Solvable potentials from below for a quartic-plus-sextic potential on the line

(a) A particle on the line has H = −d²/dx² + V with V = 9x⁶ + x⁴ (ħ²/2m = 1). E₀ < E₁ < … are its levels among even states. Bound the first levels from below, each by its own solvable potential, and enclose the spacing E₁ − E₀.
(b) E₀ < E₁ < … are its levels among odd states. The rest is as in (a).

Bounds are rounded outwards (lower ones down, upper ones up). Percentages and bounds on E₁ − E₀ come from the rounded numbers as printed.

(a) By symmetry all formulas are written for x > 0.

By the min–max principle, V ≥ V₀ + C everywhere puts each level at least C above the matching level of V₀. The best V₀ can differ for each n.

Level n = 0. The harmonic potential V₀ = 4x² has levels eₙ = 2(4n + 1). Since
  V − V₀ + 11/12 = 9x⁶ + x⁴ − 4x² + 11/12 = (x² − 1/3)²(9x² + 6) + (x² − 1/2)² ≥ 0
min–max gives E₀ ≥ 2 − 11/12 = 13/12.

Level n = 1. The harmonic potential V₀ = 16x² has levels eₙ = 4(4n + 1). Since
  V − V₀ + 31/4 = 9x⁶ + x⁴ − 16x² + 31/4 = 9x²(x² − 2/3)² + 13(x² − 10/13)² + 3/52 ≥ 0
min–max gives E₁ ≥ 20 − 31/4 = 49/4.

Level n = 2. The harmonic potential V₀ = 25x² has levels eₙ = 5(4n + 1). Since
  V − V₀ + 61/4 = 9x⁶ + x⁴ − 25x² + 61/4 = (x² − 1)²(9x² + 3) + 16(x² − 7/8)² ≥ 0
min–max gives E₂ ≥ 45 − 61/4 = 119/4.

Upper bounds. The eigenvalues of H on any two-dimensional subspace, its Ritz values, lie above E₀ and E₁ in turn. Take φ = e^(−5x²/2) and the orthogonal χ = (x² − 1/10)φ. Matrix elements are taken as (g, Hh) = ∫(g′h′ + Vgh). Averaging over the normalized φ², ⟨xⁿ⁺²⟩/⟨xⁿ⟩ = (n + 1)/10, so ⟨x²⟩ = 1/10, ⟨x⁴⟩ = 3/100, ⟨x⁶⟩ = 3/200, ⟨x⁸⟩ = 21/2000 and ⟨x¹⁰⟩ = 189/20000. Then
  (φ, Hφ) = ⟨9x⁶ + x⁴ + 25x²⟩ = 27/200 + 3/100 + 5/2 = 533/200
  (φ, Hχ) = ⟨9x⁸ + x⁶/10 + 249x⁴/10 − 25x²/2⟩ = 189/2000 + 3/2000 + 747/1000 − 5/4 = −407/1000
  (χ, Hχ) = ⟨9x¹⁰ − 4x⁸/5 + 2489x⁶/100 − 2499x⁴/100 + 25x²/4⟩ = 1701/20000 − 21/2500 + 7467/20000 − 7497/10000 + 5/8 = 3253/10000
  ‖χ‖² = ⟨x⁴ − x²/5 + 1/100⟩ = 3/100 − 1/50 + 1/100 = 1/50
The Ritz values solve (E − 533/200)(E − 3253/200) = 165649/20000, so E₀ ≤ 1893/200 − √((34/5)² + 165649/20000) < 2.09 and E₁ ≤ 1893/200 + √((34/5)² + 165649/20000) < 16.85.

So 1.08 ≤ E₀ ≤ 2.09 and 12.25 ≤ E₁ ≤ 16.85, which gives 10.16 ≤ E₁ − E₀ ≤ 15.77. Numerically (not certified) the levels are 2.062, 16.150 and 38.395, so the lower bounds 1.08, 12.25 and 29.75 miss by 7.0%, 28% and 61% of the first spacing.

(b) Writing ψ = xf(|x|) makes f a radial function in 3 dimensions, with ∇²f = f″ + 2f′/x and weight x². Below, x stands for |x|.

Level n = 0. The harmonic potential V₀ = 9x² has levels eₙ = 3(4n + 3). Since
  V − V₀ + 13/4 = 9x⁶ + x⁴ − 9x² + 13/4 = 9x²(x² − 2/3)² + 13(x² − 1/2)² ≥ 0
min–max gives E₀ ≥ 9 − 13/4 = 23/4.

Level n = 1. The harmonic potential V₀ = 16x² has levels eₙ = 4(4n + 3). Since
  V − V₀ + 31/4 = 9x⁶ + x⁴ − 16x² + 31/4 = 9x²(x² − 2/3)² + 13(x² − 10/13)² + 3/52 ≥ 0
min–max gives E₁ ≥ 28 − 31/4 = 81/4.

Level n = 2. The harmonic potential V₀ = 25x² has levels eₙ = 5(4n + 3). Since
  V − V₀ + 61/4 = 9x⁶ + x⁴ − 25x² + 61/4 = (x² − 1)²(9x² + 3) + 16(x² − 7/8)² ≥ 0
min–max gives E₂ ≥ 55 − 61/4 = 159/4.

Upper bounds. Take φ = e^(−5x²/2) and the orthogonal χ = (x² − 3/10)φ. Averaging over the normalized φ², ⟨xⁿ⁺²⟩/⟨xⁿ⟩ = (n + 3)/10, so ⟨x²⟩ = 3/10, ⟨x⁴⟩ = 3/20, ⟨x⁶⟩ = 21/200, ⟨x⁸⟩ = 189/2000 and ⟨x¹⁰⟩ = 2079/20000. Then
  (φ, Hφ) = ⟨9x⁶ + x⁴ + 25x²⟩ = 189/200 + 3/20 + 15/2 = 1719/200
  (φ, Hχ) = ⟨9x⁸ − 17x⁶/10 + 247x⁴/10 − 35x²/2⟩ = 1701/2000 − 357/2000 + 741/200 − 21/4 = −873/1000
  (χ, Hχ) = ⟨9x¹⁰ − 22x⁸/5 + 2521x⁶/100 − 3491x⁴/100 + 49x²/4⟩ = 18711/20000 − 2079/5000 + 52941/20000 − 10473/2000 + 147/40 = 16053/10000
  ‖χ‖² = ⟨x⁴ − 3x²/5 + 9/100⟩ = 3/20 − 9/50 + 9/100 = 3/50
The Ritz values solve (E − 1719/200)(E − 5351/200) = 254043/20000, so E₀ ≤ 707/40 − √((227/25)² + 254043/20000) < 8.0 and E₁ ≤ 707/40 + √((227/25)² + 254043/20000) < 27.5.

So 5.7 ≤ E₀ ≤ 8.0 and 20.2 ≤ E₁ ≤ 27.5, which gives 12.2 ≤ E₁ − E₀ ≤ 21.8. Numerically (not certified) the levels are 7.77, 26.48 and 51.71, so the lower bounds 5.7, 20.2 and 39.7 miss by 11%, 34% and 64% of the first spacing.